Two-electron density-matrix bounds for doublet BeGa, (5e, 8o)

The bond length is set to 2.41 Å. H is the Coulomb Hamiltonian of 5 electrons in the 8 natural orbitals of a ²B₂ CASSCF/cc-pVDZ solution, with 15 inner orbitals (8 a₁, 1 a₂, 3 b₁, 3 b₂) kept full. This finite model is defined by its integrals in double precision, and its lower bounds say nothing about the continuum.

Orbitals (C2v labels; main atomic weights):
1 (a₁): σ; Ga 4s 80%, Be 2s 15%
2 (a₁): σ; Be 2s 59%, Ga 4p 25%
3 (b₂): π; Ga 4p 79%, Be 2p 20%
4 (a₁): σ; Ga 4p 49%, Be 2p 33%
5 (b₁): π; Be 2p 58%, Ga 4p 38%
6 (b₂): π*; Be 2p 77%, Ga 4p 21%
7 (b₁): π*; Ga 4p 55%, Be 2p 39%
8 (a₁): σ*; Be 2p 54%, Ga 4p 22%, non-valence 13%

The determinant Φ with occupations |22100000⟩ and unpaired spins up lies at −1937.7574 hartree. E is H's lowest doublet eigenvalue, in millihartree (mEh) from there, and −E will be called the correlation energy. How closely does each positivity condition bound E, and what does it forbid?

Energy bounds are rounded outwards (lower ones down, upper ones up). The gaps and percentages that follow come from the printed numbers, and are rounded down where marked ≥.

⟨H⟩ is linear in the one- and two-electron density matrices (the moments), so its minimum under conditions that every state obeys is a lower bound, here certified in interval arithmetic. The minimizing moments are called the optimum. With annihilators a, occupations n = a†a and their total N, ⟨B†B⟩ ≥ 0 for any linear combination B of monomials aa (D), a†a† (Q) or a†a (G). For aaa (T1) or a†aa (T2), the three-electron terms cancel in ⟨B†B + BB†⟩ ≥ 0. With S_z = S = 1/2, the sum rules are ⟨X(N↑ − 3)⟩ = ⟨X(N↓ − 2)⟩ = ⟨XS₊⟩ = 0 for X = 1 or a†a. They fix 3 ↑↑, 6 ↑↓ and 1 ↓↓ electron pairs, and 10, 30 and 15 hole pairs. The 876 distinct moments fill blocks of these sizes.
operators | A₁ | A₂ | B₁ | B₂
D, Q, ΔS_z = 0 | 24 | 8 | 16 | 16
D, Q, ΔS_z = ±1 | 8 | 4 | 8 | 8
G, ΔS_z = 0 | 48 | 16 | 32 | 32
G, ΔS_z = ±1 | 24 | 8 | 16 | 16
T1, ΔS_z = ±1/2 | 64 | 48 | 56 | 56
T1, ΔS_z = ±3/2 | 12 | 16 | 14 | 14
T2, ΔS_z = ±1/2 | 224 | 144 | 184 | 184
T2, ΔS_z = ±3/2 | 64 | 48 | 56 | 56

H couples Φ by V = 77 mEh to a function with occupations |20120000⟩ that lies Δ = 247 above it, so those two alone reach about Δ/2 − √(V² + Δ²/4) = −22. Full CI (252 ²B₂ functions) gives a state Ψ with the leading weights |22100000⟩ 0.852, |20120000⟩ 0.050, |21010100⟩ 0.018, |20102000⟩ 0.013, |11101010⟩ 0.0080, |11110001⟩ 0.0080 and occupations 1.936, 1.787, 0.982, 0.139, 0.054, 0.050, 0.032, 0.019. Another doublet lies only about 26 mEh higher, so an optimum may resemble a mixture of states more than Ψ. Ψ proves E ≤ −74.902 and is numerically exact, so a lower bound's gap to that is its own slack. Among cheaper upper bounds, CISD (60 functions) gives −70.0, CISDT (154 functions) gives −72.1 and CISDTQ (233 functions) gives −74.848, with excitations counted by orbital occupations.

In the ladder, Pauli caps each spin orbital at one electron. An eigenvalue is the least value of a condition's mean square over B with coefficients of norm 1, and the last column has those below −10⁻⁵ of the next two conditions, at each optimum.
conditions | E ≥ | gap | gap over −E | seconds | eigenvalues
D | −774 | 699.098 | 933% | 0.3 | Q −1.4, G −3.7
D+Pauli | −611 | 536.098 | 716% | 0.3 | Q −0.91, G −2.4
DQ | −335 | 260.098 | 347% | 0.3 | G −0.81, T1 −0.32
DG | −91.85 | 16.948 | 23% | 0.4 | Q −0.036, T1 −0.042
DQG | −89.31 | 14.408 | 19% | 0.5 | T1 −0.020, T2 −0.031
DQG+T1 | −86.49 | 11.588 | 15% | 0.8 | T2 −0.018
DQG+T2 | −75.665 | 0.763 | 1.0% | 6.2 | –
DQG+T1+T2 | −75.665 | 0.763 | 1.0% | 6.9 | –

D alone lets orbital 2 [σ] hold 2.35 electrons, and Pauli closes 23% of the D gap.

The D+Pauli optimum violates Q, for example on orbitals 1, 2 [σ]. Take B₁ = a†₂↑a†₂↓ and B₂ = a†₁↑a†₁↓.
rounded mean of | Ψ | D+Pauli
B₁†B₁ = (1−n₂↑)(1−n₂↓) = 1 − n₂↑ − n₂↓ + n₂↑n₂↓ | 0.081 | 0.184
B₂†B₂ = (1−n₁↑)(1−n₁↓) = 1 − n₁↑ − n₁↓ + n₁↑n₁↓ | 0.016 | 0.174
B₁†B₂ = a₂↓a₂↑a†₁↑a†₁↓ = a†₁↑a†₁↓a₂↓a₂↑ | 0.018 | −1.021
In the last column the cross term's size exceeds the Cauchy–Schwarz limit √(0.184×0.174) = 0.179. For B = B₁ + B₂, ⟨B†B⟩ = 0.184 + 0.174 − 2×1.021 = −1.684, against 0.133 in Ψ. In all, Q closes 51% of the D+Pauli gap. Imposing this 2×2 block alone gives E ≥ −556, or 20% of the gain from Q. All of Q on these 2 orbitals gives E ≥ −516, or 34% of that gain.

The DQ optimum violates G, for example on orbitals 1, 2 [σ]. For B = a†₁↑a₂↑, B†B = (1−n₁↑)n₂↑ = n₂↑ − n₁↑n₂↑ has the mean 0.025 in Ψ, but −0.428 in that optimum. In all, G closes 94% of the DQ gap. Imposing this inequality alone gives E ≥ −330, or 2.0% of the gain from G. All of G on these 2 orbitals gives E ≥ −325, or 4.1% of that gain.

The DG optimum violates Q, for example on orbitals 1, 2, 4 [σ] and 5 [π]. Take B₁ = a†₅↑a†₅↓, B₂ = a†₄↑a†₄↓, B₃ = a†₂↑a†₂↓ and B₄ = a†₁↑a†₁↓.
rounded mean of | Ψ | DG
B₁†B₁ = (1−n₅↑)(1−n₅↓) = 1 − n₅↑ − n₅↓ + n₅↑n₅↓ | 0.966 | 0.931
B₂†B₂ = (1−n₄↑)(1−n₄↓) = 1 − n₄↑ − n₄↓ + n₄↑n₄↓ | 0.915 | 0.862
B₃†B₃ = (1−n₂↑)(1−n₂↓) = 1 − n₂↑ − n₂↓ + n₂↑n₂↓ | 0.081 | 0.085
B₄†B₄ = (1−n₁↑)(1−n₁↓) = 1 − n₁↑ − n₁↓ + n₁↑n₁↓ | 0.016 | 0.030
B₁†B₂ = a₅↓a₅↑a†₄↑a†₄↓ = a†₄↑a†₄↓a₅↓a₅↑ | 0.028 | 0.039
B₁†B₃ = a₅↓a₅↑a†₂↑a†₂↓ = a†₂↑a†₂↓a₅↓a₅↑ | −0.109 | −0.114
B₁†B₄ = a₅↓a₅↑a†₁↑a†₁↓ = a†₁↑a†₁↓a₅↓a₅↑ | −0.062 | −0.094
B₂†B₃ = a₄↓a₄↑a†₂↑a†₂↓ = a†₂↑a†₂↓a₄↓a₄↑ | −0.210 | −0.224
B₂†B₄ = a₄↓a₄↑a†₁↑a†₁↓ = a†₁↑a†₁↓a₄↓a₄↑ | −0.042 | −0.093
B₃†B₄ = a₂↓a₂↑a†₁↑a†₁↓ = a†₁↑a†₁↓a₂↓a₂↑ | 0.018 | 0.006
For B = B₁ + B₂ + 4B₃ + 4B₄, the last column gives ⟨B†B⟩ = 0.931 + 0.862 + 16×0.085 + 16×0.030 + 2×0.039 − 8×0.114 − 8×0.094 − 8×0.224 − 8×0.093 + 32×0.006 = −0.297, against 0.681 in Ψ. In all, Q closes 15% of the DG gap. Imposing this 4×4 block alone gives E ≥ −91.71, or 5.5% of the gain from Q. All of Q on these 4 orbitals gives E ≥ −91.53, or 13% of that gain.

The DQG optimum violates T1, for example on orbitals 1, 2, 4 [σ], 7 [π*] and 8 [σ*]. Take B₁ = a₈↑a₇↑a₄↑ and B₂ = a₇↑a₂↑a₁↑ (braces are anticommutators).
rounded mean of | Ψ | DQG
{B₁†, B₁} = n₄↑n₇↑n₈↑ + (1−n₄↑)(1−n₇↑)(1−n₈↑) = 1 − n₄↑ − n₇↑ − n₈↑ + n₄↑n₇↑ + n₄↑n₈↑ + n₇↑n₈↑ | 0.9092 | 0.8603
{B₂†, B₂} = n₁↑n₂↑n₇↑ + (1−n₁↑)(1−n₂↑)(1−n₇↑) | 0.0026 | 0.0023
{B₁†, B₂} = −[n₇↑ + (1−n₇↑)]a†₄↑a†₈↑a₂↑a₁↑ = −a†₄↑a†₈↑a₂↑a₁↑ | 0.0321 | 0.0506
In the last column the cross term's size exceeds the Cauchy–Schwarz limit √(0.8603×0.0023) = 0.0445. For B = B₁ − 14B₂, ⟨B†B + BB†⟩ = 0.8603 + 196×0.0023 − 28×0.0506 = −0.1057, against 0.5200 in Ψ. In all, T1 closes 20% of the DQG gap. Imposing this 2×2 block alone gains next to nothing. All of T1 on these 5 orbitals gains next to nothing.

The DQG optimum violates T2, for example on orbitals 3 [π] and 6 [π*]. Take B₁ = a†₆↓a₆↑a₃↑ and B₂ = a†₃↓a₆↑a₃↑.
rounded mean of | Ψ | DQG
{B₁†, B₁} = n₃↑n₆↑(1−n₆↓) + (1−n₃↑)(1−n₆↑)n₆↓ = n₆↓ + n₃↑n₆↑ − n₃↑n₆↓ − n₆↑n₆↓ | 0.010 | 0.001
{B₂†, B₂} = n₃↑(1−n₃↓)n₆↑ + (1−n₃↑)n₃↓(1−n₆↑) | 0.011 | −0.001
{B₁†, B₂} = −[n₃↑n₆↑ − (1−n₃↑)(1−n₆↑)]a†₃↓a₆↓ = (1 − n₃↑ − n₆↑)a†₃↓a₆↓ | 0.005 | 0.010
The last column's −0.001 for B₂ is already impossible, and the cross term makes it worse. For B = B₁ − B₂, ⟨B†B + BB†⟩ = 0.001 − 0.001 − 2×0.010 = −0.020, against 0.011 in Ψ. In all, T2 closes 95% of the DQG gap. Imposing this 2×2 block alone gives E ≥ −89.18, or 1.0% of the gain from T2. All of T2 on these 2 orbitals gives E ≥ −89.18, or 1.0% of that gain.

T2 closes 93% of the DQG+T1 gap. Its eigenvalue −0.018 at that optimum belongs to B = 0.61 a†₁↓a₂↓a₂↑ − 0.23 a†₃↑a₆↑a₂↑ + 0.20 n₁↓a₂↑ − 0.17 a†₈↓a₄↓a₂↑ + 0.17 a†₇↓a₅↓a₂↑ + …

The optima's moments, here and above, are uncertified. In this selection, n with no arrow counts both spins, and S is an orbital's spin.
rounded mean of | Ψ | DQG+T1+T2 | DQG+T1 | DQG | DQ
n₁ | 1.936 | 1.933 | 1.913 | 1.908 | 1.513
n₂ | 1.787 | 1.781 | 1.751 | 1.752 | 1.285
n₃ | 0.982 | 0.975 | 0.924 | 0.907 | 0.509
n₄ | 0.139 | 0.145 | 0.193 | 0.205 | 0.387
n₅ | 0.054 | 0.058 | 0.091 | 0.092 | 0.477
n₆ | 0.050 | 0.054 | 0.060 | 0.065 | 0.313
n₇ | 0.032 | 0.033 | 0.041 | 0.044 | 0.359
n₈ | 0.019 | 0.020 | 0.027 | 0.028 | 0.155
a†₄↑a†₄↓a₂↓a₂↑ | −0.210 | −0.210 | −0.218 | −0.225 | −0.063
a†₅↑a†₅↓a₂↓a₂↑ | −0.109 | −0.109 | −0.099 | −0.101 | 0.170
a†₆↑a†₆↓a₂↓a₂↑ | −0.083 | −0.083 | −0.083 | −0.085 | −0.195
S₁·S₂ | −0.016 | −0.016 | −0.014 | −0.011 | 0.072
S₅·S₇ | −0.010 | −0.010 | −0.011 | −0.012 | 0.042

So −75.665 ≤ E ≤ −74.902. CISD provably holds at least 70.0/89.31 ≥ 78.3% of the correlation energy by DQG, and 70.0/75.665 ≥ 92.5% by DQG+T1+T2.